The electric field gradient at N7 in phthalazine from energy bounds alone

Phthalazine, C₈H₆N₂, has the SMILES c1ccc2cnncc2c1, whose order numbers its heavy atoms. It is held planar, with these (y, z) in Å and their images under y → −y: C1 (−0.71, 2.02), C3 (1.41, 0.83), C4 (0.71, −0.40), C5 (1.33, −1.68), N6 (0.68, −2.82). Hydrogens lie on the outer bisectors, with C–H = 1.09 Å. Ĥ is the Coulomb Hamiltonian of 8 of its 10 valence π electrons (60 electrons in all are frozen) in 8 orbitals: π₂² π₃² π₄² π₅² of Hartree–Fock (RHF) in 6-31G, and the lowest 4 of the 5 virtual π combinations closest to the STO-3G space. Its rounded integrals define a finite-basis problem, not the continuum one. Energies are in mEh, with totals counted from E(RHF) = −415.124 Eh. The Fock levels are π₂ −507 (16% each on C1 and C2), π₃ −427 (20% each on C5 and C8), π₄ −368 (21% each on C4 and C9), π₅ −334 (22% each on C10 and C3), π₆ 132 (19% each on C5 and C8), π₇ 155 (20% each on C4 and C9), π₈ 259 (17% each on C10 and C3) and π₉ 322 (19% each on C1 and C2). Percentages are uncertified weights of orbitals on atoms and, below, of vectors in excitations i → a of the RHF determinant (only the largest are listed).

ψ is the lowest of 900 ¹A₁ states (in C₂v), and A is the electric field gradient at N7, Σq(3x² − r²)/r⁵ over all other charges q, about that nucleus, averaged over its C₂v images (in a.u.). Operators are projected on these states. Enclose ⟨A⟩ in ψ from the concavity of the lowest energy of Ĥ + λA, using a sharp floor under the second level and these trial states, found anew at each λ in fixed orbitals: Ritz vectors in the Hartree–Fock determinant's Krylov spaces. Bounds are rounded outwards. Widths are taken from the printed bounds; other table entries, intermediate steps and diagnostics use unrounded values.

As exceptions, the worked example's bounds on ⟨A⟩, its δ, each λ* and ratios quoted in the text come from the printed numbers. The Ritz bound U is rounded up, and Temple's L down.

Shell by shell, RHF gives 2.1178 (nuclei and frozen electrons) − 2×0.2525 (π₂) − 2×0.1399 (π₃) − 2×0.1527 (π₄) − 2×0.1566 (π₅) ≈ 0.71. A's spectrum lies between A₋ = −2.09 and A₊ = 2.18. With ψ as a trial state, the lowest ¹A₁ level of Ĥ + λ(A − 0.71) obeys E₀(λ) ≤ E₀(0) + λ(⟨A⟩ − 0.71). So ⟨A⟩ is enclosed by a Ritz bound U ≥ E₀(0) and Temple's L = E − σ²/(β − E) ≤ E₀(±λ), where E and σ are a trial state's mean energy and spread. β is the second level (at λ = 0, 42% π₅ → π₇) rounded down, and is proved by an untimed Cholesky factorization after lifting the lowest state. λ is in mEh per a.u.

Krylov 4 (4 functions) has U = −80.04. At λ = 50, L = −84.529 − 29.139²/(155 + 84.529) ≈ −88.08, so ⟨A⟩ ≥ 0.71 + (−88.08 + 80.04)/50 ≈ 0.54. At λ = −50, L = −82.348 − 31.741²/(170 + 82.348) ≈ −86.4, so ⟨A⟩ ≤ 0.71 + (−80.04 + 86.34)/50 ≈ 0.84.
λ | E | σ | β | L | ⟨A⟩
−200 | −123.90 | 43.3 | 143 | −130.91 | ≤ 0.97
−100 | −90.80 | 34.9 | 167 | −95.54 | ≤ 0.87
−50 | −82.35 | 31.7 | 170 | −86.34 | ≤ 0.84
−20 | −80.19 | 30.2 | 169 | −83.84 | ≤ 0.90
−10 | −79.98 | 29.7 | 168 | −83.55 | ≤ 1.07
0 | −80.05 | 29.4 | 166 | −83.56 | –
10 | −80.38 | 29.1 | 165 | −83.84 | ≥ 0.33
20 | −80.99 | 28.9 | 163 | −84.42 | ≥ 0.49
50 | −84.53 | 29.1 | 155 | −88.08 | ≥ 0.54
100 | −96.42 | 32.6 | 137 | −100.98 | ≥ 0.50
200 | −144.80 | 52.7 | 73 | −157.55 | ≥ 0.32

Summed over excited states, the uncertified curvature −E₀″(0) is χ = 2×0.238²/356 (21% π₄ → π₆) + 2×0.276²/382 (23% π₄ → π₆) + 2×0.313²/465 (24% π₃ → π₉) + 2×0.358²/488 (17% π₄ → π₈) + … ≈ 0.00275. If the uncertainty δ = U − L(0) = 3.52 and χ stayed constant, ±λ would give a width of 2δ/λ + χλ, which is least, 0.28, at λ* = √(7.04/0.00275) ≈ 51. Of the actual 0.30, rounding aside, about 48% comes from curvature, 41% from the errors of L and the rest from the error of U. Upper bounds E cannot replace L: doing so at λ = ±0.5 would claim [0.6896, 0.6910], and miss the true 0.6921.

For each trial space, trying round λ in a range set by λ*, the excitation gap and A's spread, and with the width in units of 0.0225, the distance from RHF's 0.7146 to the uncertified true 0.6921:
trial | dimension | ms each | δ | λ* | best λ tried | lower | upper | width
RHF | 1 | <0.1 | 370 | 520 | 100, −200 | A₋ | A₊ | 190
Krylov 2 | 2 | 0.8 | 49 | 190 | 100, −200 | −0.2 | 1.4 | 71
Krylov 4 | 4 | 1 | 3.5 | 51 | ±50 | 0.54 | 0.84 | 13
Krylov 6 | 6 | 2 | 0.26 | 14 | ±10 | 0.653 | 0.733 | 3.6
Krylov 8 | 8 | 3 | 0.029 | 4.6 | ±5 | 0.679 | 0.705 | 1.2
Krylov 12 | 12 | 4 | 0.00029 | 0.46 | ±0.5 | 0.6908 | 0.6934 | 0.12

From Krylov 4 to Krylov 12, δ shrinks 12000-fold and the width 120-fold. The RHF value, 0.71455, is first excluded by Krylov 8, and Krylov 12 proves that correlation in this space lowers ⟨A⟩ by 0.0211 to 0.0238 a.u. ⟨A⟩ is positive, as Krylov 4 is the first to prove. Of the uncertified shift, −0.0225, changes of occupation (chiefly π₃ −0.049, π₄ −0.065, π₅ −0.084, π₆ +0.083 and π₇ +0.069) supply −0.0393. The other 0.0168 is off-diagonal, A_pq times the density matrix, with its largest terms from π₅–π₇ (2×0.298×0.0155 ≈ 0.0092), π₃–π₇ (2×0.287×0.00572 ≈ 0.0033) and π₇–π₉ (2×0.526×0.00304 ≈ 0.0032).